Positive kernels for the spin-½ chain with Heisenberg couplings (1/r)(3/4)^(r − 1)

Each site n ∈ ℤ has a spin Sₙ of length ½ (ħ = 1), and

H = Σₙ Σᵣ J(r) Sₙ·Sₙ₊ᵣ,

with J(r) = (1/r)(3/4)^(r − 1) for every r ≥ 1. Bound the ground-state energy per site, e, with no cut-off on the range.

Bounds are rounded outwards (lower ones down, upper ones up), and each term of a lower bound, such as the self-energy, is rounded down. Gaps and percentages come from the printed numbers.

For a block of ℓ adjacent spins with total spin T, let Q(ℓ) = T² ≥ 0. Summed over positions, it holds each pair at distance r < ℓ with weight 2(ℓ − r), and each Sₙ² with weight ℓ. Since J = 1, 3/8, 3/16, 27/256, 81/1280, 81/2048, … is convex, the numbers a(ℓ) = [J(ℓ − 1) − 2J(ℓ) + J(ℓ + 1)]/2 are positive: a(4) = 51/2560, a(5) ≈ 0.00923, a(6) ≈ 0.00480, a(7) ≈ 0.00269, …. Per site, the sum of a(ℓ)Q(ℓ) over ℓ ≥ 4 is ½G(0) Sₙ² + Σᵣ G(r) Sₙ·Sₙ₊ᵣ, where G equals J for r ≥ 3 and continues inwards along a straight line, G(2) = 69/256, G(1) = 45/128 and G(0) = 111/256. G is called a positive kernel because this operator is nonnegative. Odd blocks have half-integer spin and Q ≥ 3/4, so it is even at least (3/4)[a(5) + a(7) + …] ≥ 0.0102.

Taking that operator out of H leaves J − G = 83/128 at r = 1 and 27/256 at r = 2, and the self-energy −(111/512) Sₙ² = −333/2048. Apart from that constant, this is the sum of the translates of

K = (83/256) (S₁·S₂ + S₂·S₃) + (27/256) S₁·S₃,

and so at least K's lowest level per site. The sectors of K begin at −305/1024 ≈ −0.2979 for total spin ½ (2 multiplets) and 193/1024 ≈ 0.188 for 3/2 (1). So e ≥ −0.2979 − 0.1626 + 0.0102 = −0.4503.

A matrix-product state of bond dimension 24, with blocks of over 49 spins bounded piecewise by Cauchy–Schwarz, gives e ≤ −0.3980. It has ⟨Q(4)⟩ = 0.75, ⟨Q(5)⟩ = 0.86, ⟨Q(6)⟩ = 0.82, ⟨Q(7)⟩ = 0.89 and ⟨Q(12)⟩ = 0.93. Its Σ a(ℓ)[⟨Q(ℓ)⟩ − min Q(ℓ)] over 4 ≤ ℓ ≤ 49 is 0.023, which is 44% of the gap from −0.3980 down to −0.4503.

Using only blocks with ℓ ≥ 6 gives G(0), …, G(4) ≈ 0.1819, 0.1582, 0.1345, 0.1107, 0.0870, so J − G ≈ 0.8418, 0.2405, 0.0768, 0.0185. Sharing each remaining term unevenly among its copies on five spins gives

K = 0.18 S₁·S₂ + 0.2409 S₂·S₃ + 0.2409 S₃·S₄ + 0.18 S₄·S₅ + 0.1 S₁·S₃ + 0.0405 S₂·S₄ + 0.1 S₃·S₅ + 0.0384 S₁·S₄ + 0.0384 S₂·S₅ + 0.0185 S₁·S₅.

The sectors of K begin at −0.3581 for total spin ½, −0.170 for 3/2 and 0.2944 for 5/2. So e ≥ −0.3581 − 0.0683 (self-energy) + 0.0032 (odd blocks) − 0.0001 (rounding of the couplings) = −0.4233.

Below, couplings that fit in a cluster are bounded by minimizing over density matrices with equal left and right marginals. The longer ones are each set to their least value, −0.75 J(r), or absorbed in a kernel that equals J at those distances. It is the straight line, or an optimized one that may hold any squares of weighted sums of 25 adjacent spins and reweight the odd blocks. A gap is the distance to −0.3980 as a fraction of |e| ≈ 0.3980.

spins | ΣJ beyond the cluster | bond by bond | gap | straight line | gap | optimized | gap | its time
3 | 0.47 | −0.762 | 91% | −0.4503 | 13% | −0.448 | 13% | 0.1 s
4 | 0.29 | −0.715 | 80% | −0.4503 | 13% | −0.448 | 13% | 0.2 s
5 | 0.18 | −0.547 | 37% | −0.423 | 6.3% | −0.422 | 6.0% | 0.2 s
6 | 0.12 | −0.529 | 33% | −0.423 | 6.3% | −0.422 | 6.0% | 0.2 s
7 | 0.078 | −0.467 | 17% | −0.412 | 3.5% | −0.412 | 3.5% | 0.5 s
8 | 0.052 | −0.459 | 15% | −0.412 | 3.5% | −0.412 | 3.5% | 0.3 s
9 | 0.035 | −0.432 | 8.5% | −0.4068 | 2.2% | −0.4065 | 2.1% | 1 s
10 | 0.024 | −0.429 | 7.8% | −0.4068 | 2.2% | −0.4065 | 2.1% | 6 s

Altogether −0.4065 ≤ e ≤ −0.3980. The lower bound comes from the table's optimized entry for ten spins, by a separate certificate that is not printed. On ten spins the optimized kernel leaves a gap of 0.0085, 3.6 times smaller than the 0.0310 from bounding far bonds one by one. The kernels there, and the uncertified means of Sₙ·Sₙ₊ᵣ, are:

r | J | straight-line G | optimized G | mean with the optimized G | in the trial state
0 | – | 0.0314 | 0.0401 | – | –
1 | 1.0 | 0.0290 | 0.0389 | −0.450 | −0.440
2 | 0.38 | 0.0266 | 0.0369 | 0.173 | 0.160
3 | 0.19 | 0.0242 | 0.0339 | −0.148 | −0.123
4 | 0.11 | 0.0218 | 0.0303 | 0.109 | 0.080
5 | 0.063 | 0.0195 | 0.0263 | −0.117 | −0.069
6 | 0.040 | 0.0171 | 0.0222 | 0.109 | 0.052
7 | 0.025 | 0.0147 | 0.0180 | −0.148 | −0.047
8 | 0.017 | 0.0123 | 0.0141 | 0.173 | 0.038
9 | 0.011 | 0.0099 | 0.0107 | −0.450 | −0.035